The second [3,1]P° level of four electrons on a many-valley donor of charge 7, from its neighbours in Z

In an isotropic effective-mass model, four electrons with spin and valley labels are bound to a fixed charge Z = 7. In the continuum and in effective hartree, H = Σᵢ(pᵢ²/2 − 7/rᵢ) + Σᵢ<ⱼ 1/rᵢⱼ. The sector [3,1]P° has an orbital function of Young symmetry [3,1] (three electrons can share an orbital, but not four), L = 1 and odd parity, with multiplets at E₁ ≤ E₂ ≤ …. Separate calculations give lower bounds on Y = E₁ + E₂ for two other values of the attracting charge Z, and for each two orthonormal trial states whose sums have kinetic energy at most T, ⟨Σ1/rᵢ⟩ at least A and repulsion at most B:
Z | Y ≥ | T | A | B
6 | −88.8015 | 88.7866 | 33.3707 | 22.6515
10 | −273.1880 | 273.1824 | 58.8243 | 41.8790
For Z = 7 it's also known that −63.3008 ≤ E₁ ≤ −63.2211.
What do these prove about E₂ at Z = 7, with no new integrals?

Bounds are rounded outwards (lower ones down, upper ones up), with square roots rounded up, and Y/Z² and levels without repulsion down. Gaps come from the printed bounds.

E₂ isn't a minimum over states, but by Ky Fan's principle Y is a minimum over orthonormal pairs (in one component of each multiplet), so each row gives an upper bound T − 7A + B. Shrinking all lengths by s makes that s²T − s(7A − B), whose least value is −(7A − B)²/(4T).
From Z = 6: 7A − B = 210.9434, so Y ≤ −122.1568 as it stands, and Y ≤ −125.2923 at s ≈ 1.1879.
From Z = 10: 7A − B = 369.8911, so Y ≤ −96.7087 as it stands, and Y ≤ −125.2088 at s ≈ 0.6770.

Without repulsion the sector begins with 1s³2p at −79.625; 1s³3p at −76.2223, so Y ≥ −(229/72)Z² ≥ −155.8473. Gaps below are measured from −125.2923, relative to the 30.5550 between these two.

1. In lengths 1/Z, H/Z² has a unit attracting charge and a positive repulsion of strength 1/Z. So Y/Z² can only rise as Z falls, and Y ≥ (7/10)² × (−273.1880) ≥ −133.8622, a gap of 28%.
2. A minimum of linear functions of Z is concave, and lies above its chords. As 7 = (3/4)·6 + (1/4)·10, Y ≥ (3/4)(−88.8015) + (1/4)(−273.1880) ≥ −134.8982, a gap of 31%. Even −(229/72)Z² alone would lose (229/72) × 1 × 3 = 9.54 to this chord, against the 9.61 lost here.
3. Likewise Y/Z² is concave in 1/Z. As 1/7 = (9/14)/6 + (5/14)/10, Y ≥ 49[(9/14)(−2.4667084) + (5/14)(−2.7318800)] ≥ −125.5093, a gap of 0.71%.
4. By the dilation above, √(−Y) is a maximum of the linear functions (ZA − B)/(2√T), so it's convex in Z. Then √(−Y) ≤ (3/4) × 9.423455 + (1/4) × 16.528400, and Y ≥ −125.4331, a gap of 0.46%.
5. Its slope never exceeds the limit √(229/72), so Z = 6 alone gives √(−Y) ≤ 9.423455 + 1 × 1.783412, and Y ≥ −125.5939, a gap of 0.99%.

Thus −125.4331 ≤ Y ≤ −125.2923, by step 4. Subtracting the opposite bounds on E₁ gives −62.2120 ≤ E₂ ≤ −61.9915, and E₂ − E₁ ≥ 1.0091. Uncertified, an interpolation of separate variational energies at Z = 4, 6, 10 and 18 gives Y ≈ −125.3402, and step 4 with those energies as inputs gives −125.4188. So of the gap of 0.1408, about 0.0479 is in the borrowed trial states, 0.0786 in the chord and 0.0143 in the given lower bounds.